Two-sided bounds on the π ionization energies of 7-azaindole

7-Azaindole, C₇H₆N₂, has the SMILES c1cnc2[nH]ccc2c1, whose order numbers its heavy atoms. It is held planar, with these (y, z) in Å: C1 (−0.52, −2.14), C2 (0.88, −2.05), N3 (1.57, −0.90), C4 (0.80, 0.19), N5 (1.27, 1.49), C6 (0.19, 2.36), C7 (−0.98, 1.64), C8 (−0.62, 0.25), C9 (−1.29, −0.98). Hydrogens lie on the outer bisectors, with C–H = 1.09 Å and N–H = 1.01 Å. Ĥ is the Coulomb Hamiltonian of 8 of its 10 valence π electrons (54 electrons in all are frozen) in 8 orbitals: π₂² π₃² π₄² π₅² of Hartree–Fock (RHF) in 6-31G, and the 4 virtual π combinations closest to the STO-3G space. Its rounded integrals define a finite-basis problem, not the continuum one. Energies are in eV, with totals counted from E(RHF) = −377.310 Eh. The Fock levels are π₂ −13.38, π₃ −11.29, π₄ −8.77 (30% on C1), π₅ −8.08 (25% on C6), π₆ 4.92 (28% on C9), π₇ 6.59 (31% on C4), π₈ 8.68 (33% on C7) and π₉ 12.40 (23% on C8). Percentages are uncertified weights of orbitals on atoms and, below, of vectors in excitations i → a of the RHF determinant (only the largest are listed).

ψ is the lowest of 1764 ¹A′ states (in Cs). Bound the vertical ionization energies I₁ ≤ I₂ ≤ …, counted within each symmetry, to ²A″ states of C₇H₆N₂⁺ in the same orbitals, with trial spaces of up to n + 1 holes and n particles (1h, 2h1p, …) and sharp floors under higher levels. Bounds are rounded outwards. Widths are taken from the printed bounds; other table entries, intermediate steps and diagnostics use unrounded values.

As exceptions, the intervals for I + ε and comparisons between bounds come from the printed numbers. In the tables, the Ritz value θ₁ is an upper bound, and so is rounded up.

A converged Temple bound fixes ψ's energy at −2.1865. Counted from there, Ritz values θ_j are upper bounds on I_j. Let W be the Gram matrix of their residuals, with W₁₁ = σ₁². Let β_m be level m + 1, rounded down after an untimed diagonalization and proved by a Cholesky factorization, so that I_(m+1) ≥ β_m. If θ_m < β_m, the eigenvalues of the m×m matrix θ_j δ_jk − W_jk/√((β_m − θ_j)(β_m − θ_k)) are lower bounds on I₁ to I_m (Lehmann; Temple for m = 1).

²A″ has 2352 states, beginning with 87% π₅ hole, 86% π₄ hole, 82% π₃ hole and 67% π₂ hole, and β₁ = 8.61, β₂ = 10.86 and β₃ = 12.09. The bare π₅ hole has θ = 8.077 + 2.186, and 21% of its variance is from 2h1p terms; its largest part is 6.1% π₄² π₅ → π₇². At 4h3p, θ₁ = 8.227, θ₂ = 8.669, W₁₁ = 2.007, W₂₂ = 2.416 and |W₁₂| = 0.02569. Temple gives I₁ ≥ 8.227 − 2.007/(8.61 − 8.227) ≈ 2.9. For m = 2 the diagonal is 8.227 − 2.007/2.633 = 7.46 and 8.669 − 2.416/2.191 = 7.57, and the coupling 0.02569/√(2.633×2.191) = 0.0107, so I₁ ≥ 7.46 and I₂ ≥ 7.56.
space | size | ms | θ₁ | σ₁ | I₁ ≥ (m = 1) | I₁ ≥ (m = 2) | I₁ ≥ (m = 3) | I₂ without β₁ | I₃ without β₂
1h | 4 | 10 | 10.27 | 6.46 | – | – | – | ≤ 10.96 | ≤ 13.48
2h1p | 68 | 6 | 9.61 | 5.69 | – | −38.33 | – | [−16.26, 10.16] | ≤ 12.46
3h2p | 412 | 14 | 8.32 | 2.18 | −7.65 | 6.09 | 5.12 | [7.02, 8.77] | [7.17, 11.06]
4h3p | 1176 | 180 | 8.23 | 1.42 | 2.99 | 7.46 | 7.68 | [7.94, 8.67] | [8.86, 10.93]
5h4p | 1940 | 670 | 8.183 | 0.302 | 7.969 | 8.148 | 8.159 | [8.577, 8.616] | [10.75, 10.88]
6h5p | 2284 | 1400 | 8.1818 | 0.140 | 8.1359 | 8.1744 | 8.1767 | [8.6050, 8.6137] | [10.843, 10.869]
At 4h3p, m = 3 is 9.5 times as tight as Temple.

The best bounds, including those from β, compare with Koopmans' theorem (ε is the Fock level, as rounded) as follows, for the distinct tabulated levels enclosed to within 2 eV:
state | largest part | I | width/I | Koopmans' −ε | I + ε
1 ²A″ | 87% π₅ hole | [8.1767, 8.1818] | 0.062% | 8.08 | [0.0967, 0.1018]
2 ²A″ | 86% π₄ hole | [8.61, 8.6137] | 0.043% | 8.77 | [−0.1600, −0.1563]
3 ²A″ | 82% π₃ hole | [10.86, 10.869] | 0.083% | 11.29 | [−0.430, −0.421]